Bounds on the spin states of two spin-1/2 ions joined by two ligands at 100°

The cluster has six orbitals and 10 electrons, with model parameters in eV:
- ions A and B: orbital d₁ at ε = 1; U = 3
- ligands L and M: orbitals x and y at ε = −6; U = 4, J = 1.2
Each atom has Σ εᵢnᵢ + U Σ nᵢ↑nᵢ↓, plus Kanamori's (U − 5J/2)nᵢnⱼ − 2J Sᵢ·Sⱼ + J(c†ᵢ↑c†ᵢ↓cⱼ↓cⱼ↑ + h.c.) for each pair of its orbitals. The hopping −t Σσ (c†ᵢσ cⱼσ + h.c.) has t = 0.61 for A(d₁)–L(x) and A(d₁)–M(x); t = −0.61 for B(d₁)–L(x) and B(d₁)–M(x); t = 0.51 for A(d₁)–L(y), B(d₁)–L(y), A(d₁)–M(y) and B(d₁)–M(y).

E(S) is this finite model's lowest energy with total spin S, measured from −22 eV, the rounded minimum without hopping. Which spin is lowest, and how much of the Hilbert space does a proof need?

Bounds are rounded outwards (lower ones down, upper ones up, after a tiny safety margin that can shift even round values). Differences and percentages come from the printed numbers.

Write n(s) for an atom with n electrons and spin s. The atomic multiplets used below are
- A and B: 0(0) at 0; 1(1/2) at 1; 2(0) at 5
- L and M: 2(1) at −11.6; 2(0) at −9.2 and −6.8; 3(1/2) at −12; 4(0) at −12

Sort the states of spin S into classes by the multiplet on each atom, merging classes that differ by a symmetry of the bond pattern. If a state's parts have lengths xₖ, then ⟨H⟩ ≥ Σ fₖxₖ² − 2Σ τₖₗxₖxₗ, where fₖ is class k's atomic energy and τₖₗ, for l < k, is the norm of the hopping between two classes. So this comparison matrix's lowest eigenvalue bounds E(S) from below. The matrix has six classes for S = 0 and four classes for S = 1.

class | A L M B | f | τ to earlier rows, S = 0 | τ to earlier rows, S = 1 | x² at the bound, S = 0 | true weight
1 | 1(1/2) 4(0) 4(0) 1(1/2) | 0 | – | – | 0.811 | 0.875
2 | 2(0) 4(0) 4(0) 0(0) | 3 | – | no such state | 0.029 | 0.001
3 | 2(0) 4(0) 3(1/2) 1(1/2) | 4 | 1.59 to 1, 1.59 to 2 | 1.59 to 1 | 0.155 | 0.121
4 | 2(0) 3(1/2) 3(1/2) 2(0) | 8 | 1.22 to 3 | 1.22 to 3 | 0.003 | 0.002
5 | 2(0) 4(0) 2(1) 2(0) | 8.4 | no such state | 1.12 to 3 | – | –
6 | 2(0) 4(0) 2(0) 2(0) | 10.8 | 1.12 to 3 | no such state | 0.001 | 0.001
7 | 2(0) 4(0) 2(0) 2(0) | 13.2 | 1.12 to 3 | no such state | 0.001 | 0.00004

With their entries unrounded, the matrices' lowest eigenvalues are at least −0.6951 and −0.5913. Next, keep all states below a cut in f. Alone they give an upper bound. Keeping their coupling to the rest, whose own block is replaced by floors from its comparison matrix, gives a lower bound. For S = 0 the cuts keep 1, 11 and 15 of 21 states. The last row is a verified diagonalization, and the others took 0.06 s in all.

method | E(0) | E(1)
classes by charge alone | ≥ −0.6841 | ≥ −0.5913
classes by multiplet | ≥ −0.6951 | ≥ −0.5913
cut at 1 eV | [−0.696, 0.001] | [−0.592, 0.001]
cut at 6 eV | [−0.5890, −0.5580] | [−0.5871, −0.5551]
cut at 10 eV | [−0.5890, −0.5753] | [−0.5871, −0.5870]
all states | [−0.58896, −0.58895] | [−0.58706, −0.58705]

For S = 0 the multiplet bound misses the last row's upper end by 0.10615 eV, or 18% of |E(0)|, which measures the gain from hopping. Making the true state's couplings between classes all negative changes nothing, so the slack comes from its parts not attaining the norms and floors. Finer classes needn't help: for S = 0, splitting the charge classes by multiplet lowers the bound. The ground state is a singlet, and the triplet is 1.89 to 1.91 meV higher. Given its upper bound, the rows down to the cut at 6 eV already exclude the other spin shown.

With every hopping scaled, the bound by multiplet and a numerical eigenvector give these brackets.

factor | E(0) | E(1) | width/|E(0)|
0.25 | [−0.03989, −0.03931] | [−0.03934, −0.03930] | 1.5%
0.5 | [−0.1636, −0.1550] | [−0.15524, −0.15489] | 5.5%
1.5 | [−1.590, −1.235] | [−1.242, −1.226] | 29%
2 | [−2.726, −2.034] | [−2.039, −2.006] | 34%